Two-sided bounds on the π ionization energies of phenazine

Phenazine, C₁₂H₈N₂, has the SMILES c1ccc2nc3ccccc3nc2c1, whose order numbers its heavy atoms. It is held planar, with these (y, z) in Å and their images under y → −y and z → −z: C1 (−0.71, −3.57), C3 (1.42, −2.39), C4 (0.72, −1.14), N5 (1.43, 0). Hydrogens lie on the outer bisectors, with C–H = 1.09 Å. Ĥ is the Coulomb Hamiltonian of 8 of its 14 valence π electrons (86 electrons in all are frozen) in 9 orbitals: π₄² π₅² π₆² π₇² of Hartree–Fock (RHF) in 6-31G, and the lowest 5 of the 7 virtual π combinations closest to the STO-3G space. Its rounded integrals define a finite-basis problem, not the continuum one. Energies are in eV, with totals counted from E(RHF) = −567.751 Eh. The Fock levels are π₄ −11.90, π₅ −9.67, π₆ −8.93, π₇ −7.93, π₈ 2.35 (20% each on N12 and N5), π₉ 4.82, π₁₀ 6.07, π₁₁ 7.43 (11% each on N12 and N5) and π₁₂ 8.17. Percentages are uncertified weights of orbitals on atoms and, below, of vectors in excitations i → a of the RHF determinant (only the largest are listed).

ψ is the lowest of 1368 ¹Ag states (in D₂h). Bound the vertical ionization energies I₁ ≤ I₂ ≤ …, counted within each symmetry, to ²B₁g, ²B₂g and ²Au states of C₁₂H₈N₂⁺ in the same orbitals, with trial spaces of up to n + 1 holes and n particles (1h, 2h1p, …) and sharp floors under higher levels. Bounds are rounded outwards. Widths are taken from the printed bounds; other table entries, intermediate steps and diagnostics use unrounded values.

As exceptions, the intervals for I + ε and comparisons between bounds come from the printed numbers. In the tables, the Ritz value θ₁ is an upper bound, and so is rounded up.

A converged Temple bound fixes ψ's energy at −1.7790. Counted from there, Ritz values θ_j are upper bounds on I_j. Let W be the Gram matrix of their residuals, with W₁₁ = σ₁². Let β_m be level m + 1, rounded down after an untimed diagonalization and proved by a Cholesky factorization, so that I_(m+1) ≥ β_m. If θ_m < β_m, the eigenvalues of the m×m matrix θ_j δ_jk − W_jk/√((β_m − θ_j)(β_m − θ_k)) are lower bounds on I₁ to I_m (Lehmann; Temple for m = 1).

²B₁g has 1512 states, beginning with 90% π₇ hole, 50% π₅ π₆ → π₈, 57% π₅ π₆ → π₈ and 28% π₆ π₇ → π₁₀, and β₁ = 14.77, β₂ = 15.73 and β₃ = 16.07. The bare π₇ hole has θ = 7.934 + 1.779, and 21% of its variance is from 2h1p terms; its largest part is 7.5% π₅ π₆ π₇ → π₉ π₁₀. At 4h3p, θ₁ = 8.042, θ₂ = 14.831, W₁₁ = 1.399, W₂₂ = 1.740 and |W₁₂| = 0.02303. Temple gives I₁ ≥ 8.042 − 1.399/(14.77 − 8.042) ≈ 7.83. For m = 2 the diagonal is 8.042 − 1.399/7.688 = 7.86 and 14.831 − 1.740/0.899 = 12.90, and the coupling 0.02303/√(7.688×0.899) = 0.00876, so I₁ ≥ 7.86 and I₂ ≥ 12.89.
space | size | ms | θ₁ | σ₁ | I₁ ≥ (m = 1) | I₁ ≥ (m = 2) | I₁ ≥ (m = 3) | I₂ without β₁
1h | 1 | 2 | 9.72 | 5.63 | 3.45 | – | – | –
2h1p | 21 | 6 | 9.15 | 4.88 | 4.91 | – | – | ≤ 16.31
3h2p | 156 | 8 | 8.11 | 1.76 | 7.63 | −21.67 | – | [7.71, 15.39]
4h3p | 546 | 27 | 8.05 | 1.18 | 7.83 | 7.86 | 7.86 | [12.89, 14.84]
5h4p | 1071 | 140 | 8.0081 | 0.256 | 7.9983 | 7.9995 | 7.9998 | [14.55, 14.79]
6h5p | 1407 | 320 | 8.0071 | 0.126 | 8.0046 | 8.0049 | 8.0050 | [14.7692, 14.7793]
At 3h2p, m = 2 is 62 times looser than Temple.

²B₂g has 1512 states, beginning with 90% π₆ hole, 61% π₅ π₇ → π₈, 48% π₅ π₇ → π₈ and 41% π₅ π₆ → π₉, and β₁ = 14.16, β₂ = 14.95 and β₃ = 16.47. The bare π₆ hole has θ = 8.928 + 1.779, and 17% of its variance is from 2h1p terms; its largest part is 7.7% π₄ π₆ → π₈. At 2h1p, Temple gives I₁ ≥ 10.257 − 4.951²/(14.16 − 10.257) ≈ 3.97.
space | size | ms | θ₁ | σ₁ | I₁ ≥ (m = 1) | I₁ ≥ (m = 2) | I₁ ≥ (m = 3)
1h | 1 | 3 | 10.71 | 5.53 | 1.86 | – | –
2h1p | 21 | 8 | 10.26 | 4.95 | 3.97 | – | −175
3h2p | 156 | 9 | 9.09 | 1.78 | 8.46 | −45.23 | −7.53
4h3p | 546 | 39 | 9.04 | 1.31 | 8.69 | 8.73 | 8.79
5h4p | 1071 | 200 | 8.9851 | 0.270 | 8.9709 | 8.9728 | 8.9752
6h5p | 1407 | 470 | 8.9840 | 0.150 | 8.9796 | 8.9802 | 8.9809
At 5h4p, m = 3 is 1.4 times as tight as Temple. At 3h2p, m = 2 is 86 times looser than Temple.

²Au has 1512 states, beginning with 86% π₅ hole, 71% π₆ π₇ → π₈, 43% π₆ π₇ → π₈ and 37% π₇² → π₉, and β₁ = 13.64, β₂ = 14.48 and β₃ = 16.19. The bare π₅ hole has θ = 9.667 + 1.779, and 14% of its variance is from 2h1p terms; its largest part is 11% π₅ π₆ π₇ → π₈ π₉. At 2h1p, Temple gives I₁ ≥ 10.890 − 4.935²/(13.64 − 10.890) ≈ 2.03.
space | size | ms | θ₁ | σ₁ | I₁ ≥ (m = 1) | I₁ ≥ (m = 2) | I₁ ≥ (m = 3)
1h | 1 | 3 | 11.45 | 5.51 | −2.42 | – | –
2h1p | 21 | 6 | 10.89 | 4.94 | 2.03 | – | −105
3h2p | 156 | 10 | 9.76 | 1.89 | 8.83 | −72.60 | 4.36
4h3p | 546 | 37 | 9.68 | 1.30 | 9.25 | 9.32 | 9.41
5h4p | 1071 | 190 | 9.631 | 0.298 | 9.608 | 9.611 | 9.616
6h5p | 1407 | 450 | 9.6293 | 0.153 | 9.6234 | 9.6244 | 9.6257
At 6h5p, m = 3 is 1.6 times as tight as Temple. At 3h2p, m = 2 is 89 times looser than Temple.

The best bounds, including those from β, compare with Koopmans' theorem (ε is the Fock level, as rounded) as follows, for the distinct tabulated levels enclosed to within 2 eV:
state | largest part | I | width/I | Koopmans' −ε | I + ε
1 ²B₁g | 90% π₇ hole | [8.0050, 8.0071] | 0.026% | 7.93 | [0.0750, 0.0771]
1 ²B₂g | 90% π₆ hole | [8.9809, 8.9840] | 0.035% | 8.93 | [0.0509, 0.0540]
1 ²Au | 86% π₅ hole | [9.6257, 9.6293] | 0.037% | 9.67 | [−0.0443, −0.0407]
2 ²B₁g | 50% π₅ π₆ → π₈ | [14.77, 14.7793] | 0.063% | – | –